Six strictly correlated electrons in a harmonic dot

In the continuous plane, six electrons have the angle-averaged density ρ of oscillator orbitals of unit length. By radial nodes and angular momentum, the occupations are 1 in (0, 0), 2 in (0, 1), 1 in (1, 0) and 2 in (0, 2). Pairs at distance d repel with w = 1/√(d² + 0.25). V is the least mean repulsion of any plan, a joint distribution of the 6 positions with density ρ.

Bounds on V are rounded outwards (lower ones down, upper ones up), and percentages come from the printed numbers unless stated otherwise.

A first bound uses only ∫r²ρ = 1·1 + 2·2 + 1·3 + 2·3 = 14. As Σ_{i<j} d² = 6Σ|r_i|² − |Σr_i|², the mean d² of the 15 pairs is at most (2/5)·14 = 5.6, and since w is falling and convex in d², V is at least 15 times w at that d²: V ≥ 6.20.

Upper bounds. The mean number N(r) within r is 1, 2, … at r = 0.777, 1.13, 1.41, 1.67, 2.00. Cut ρ into 2400 thin annuli of equal weight, deal them into 400 equally likely configurations, optimize each one's angles and rotate it at random. Placing electrons at N(r) = t, 1 + t, 2 + t, … for 0 < t < 1 gives V ≤ 7.2618, the zigzag t, 2 − t, 2 + t, 4 − t, 4 + t, … gives 7.2292, and annealing the deal gives 7.2093 (6 s).

Lower bounds. Suppose w ≥ g = u(r) + u(r′) + Σ_{l≤L} K_l(r, r′) cos lθ at all radii and mutual angles θ, where each kernel K_l is positive semidefinite. Summed over all pairs and self-pairs, its term is a sum of squared multipole moments, which average at least those of ρ (zero for l > 0). So V ≥ 5∫ρu + ½∬ρρK₀ − ½Σ∫ρK_l(r, r). A semidefinite program finds g in 18 radial splines, and interval arithmetic checks it everywhere, lowering it slightly where needed. Gaps to the best plan are relative to its repulsion:
L | unknowns | V ≥ | gap | time | g at r = r′ = 1.4
0 | 171 | 5.6691 | 21% | 5 s | 0.352
1 | 342 | 6.8807 | 4.6% | 7 s | 0.484 + 0.174 cos θ
2 | 513 | 7.1583 | 0.71% | 10 s | 0.548 + 0.258 cos θ + 0.061 cos 2θ
3 | 684 | 7.2033 | 0.083% | 10 s | 0.581 + 0.306 cos θ + 0.095 cos 2θ + 0.021 cos 3θ
4 | 855 | 7.2034 | 0.082% | 12 s | 0.580 + 0.305 cos θ + 0.095 cos 2θ + 0.020 cos 3θ
Terms of g under 0.0005 in size are left out.

So 7.2034 ≤ V ≤ 7.2093. What follows is uncertified. In the best plan, multipole fluctuations account for 12% of the unrounded gap (l = 0), 14% (l = 1), 9% (l = 2) and 5% (l = 3). The rest is any other l, w − g on the plan's pairs, and discretization.

The bound's derivative approximates the Kantorovich potential v = δV/δρ; a trap −v would balance the repulsion. The last three columns are averages over the best plan, for an electron at r and for the count within r:
r | N(r) | ρ | v − v(2.5) | outward force | distance to nearest neighbour | count's variance
0.32 | 0.20 | 0.58 | 1.62 | 0.27 | 1.5 | 0.16
0.58 | 0.59 | 0.51 | 1.52 | 0.53 | 1.4 | 0.24
0.83 | 1.13 | 0.47 | 1.36 | 0.74 | 1.4 | 0.12
1 | 1.59 | 0.47 | 1.23 | 0.82 | 1.5 | 0.60
1.2 | 2.23 | 0.46 | 1.06 | 0.91 | 1.4 | 0.82
1.3 | 2.59 | 0.45 | 0.968 | 0.94 | 1.5 | 0.55
1.5 | 3.35 | 0.41 | 0.784 | 0.92 | 1.5 | 0.25
1.6 | 3.73 | 0.37 | 0.693 | 0.90 | 1.5 | 0.52
1.8 | 4.44 | 0.29 | 0.517 | 0.85 | 1.6 | 0.65
1.9 | 4.74 | 0.24 | 0.433 | 0.82 | 1.6 | 0.52
2.2 | 5.43 | 0.12 | 0.201 | 0.71 | 1.8 | 0.28
2.5 | 5.79 | 0.049 | 0 | 0.61 | 2.0 | 0.17

How closely the rounded series for g follow w at r = r′ = 1.4:
θ | w | L = 1 | L = 2 | L = 4
15° | 1.615 | 0.652 | 0.850 | 0.971
30° | 1.136 | 0.635 | 0.802 | 0.892
45° | 0.846 | 0.607 | 0.730 | 0.782
60° | 0.673 | 0.571 | 0.647 | 0.665
75° | 0.563 | 0.529 | 0.562 | 0.563
90° | 0.490 | 0.484 | 0.487 | 0.485
105° | 0.439 | 0.439 | 0.428 | 0.433
120° | 0.404 | 0.397 | 0.389 | 0.400
150° | 0.364 | 0.333 | 0.355 | 0.363
180° | 0.352 | 0.310 | 0.351 | 0.350

Each program's dual is a relaxed pair distribution. In any plan 6 + 2⟨Σ_{i<j} cos lθ⟩ is a mean square, but these distributions need to keep it nonnegative only for l ≤ L:
l | L = 1 | L = 2 | L = 4 | plan
1 | 0.2 | 0.3 | 0.4 | 0.4
2 | −19 | 0.7 | 1.0 | 0.7
3 | 19 | −14 | 0.6 | 0.4
4 | 22 | 25 | 2.5 | 1.6
5 | −11 | 6 | 16 | 14
6 | −0.3 | 11 | 9 | 12

Some of the plan's configurations, as radii and angles from the outermost, with their repulsion before rounding:
1.8 at 0°, 1.6 at 74°, 1.5 at 286°, 1.4 at 216°, 1.3 at 145°, 0.23 at 4°: repulsion 7.48
2.0 at 0°, 1.9 at 82°, 1.4 at 221°, 1.2 at 291°, 1.2 at 151°, 0.40 at 37°: repulsion 7.35
2.2 at 0°, 1.9 at 89°, 1.5 at 224°, 1.1 at 293°, 1.1 at 156°, 0.53 at 38°: repulsion 7.22
2.6 at 0°, 1.9 at 128°, 1.8 at 239°, 1.0 at 55°, 0.92 at 311°, 0.64 at 180°: repulsion 6.99
2.4 at 0°, 2.0 at 127°, 1.8 at 242°, 0.97 at 60°, 0.84 at 310°, 0.73 at 179°: repulsion 7.05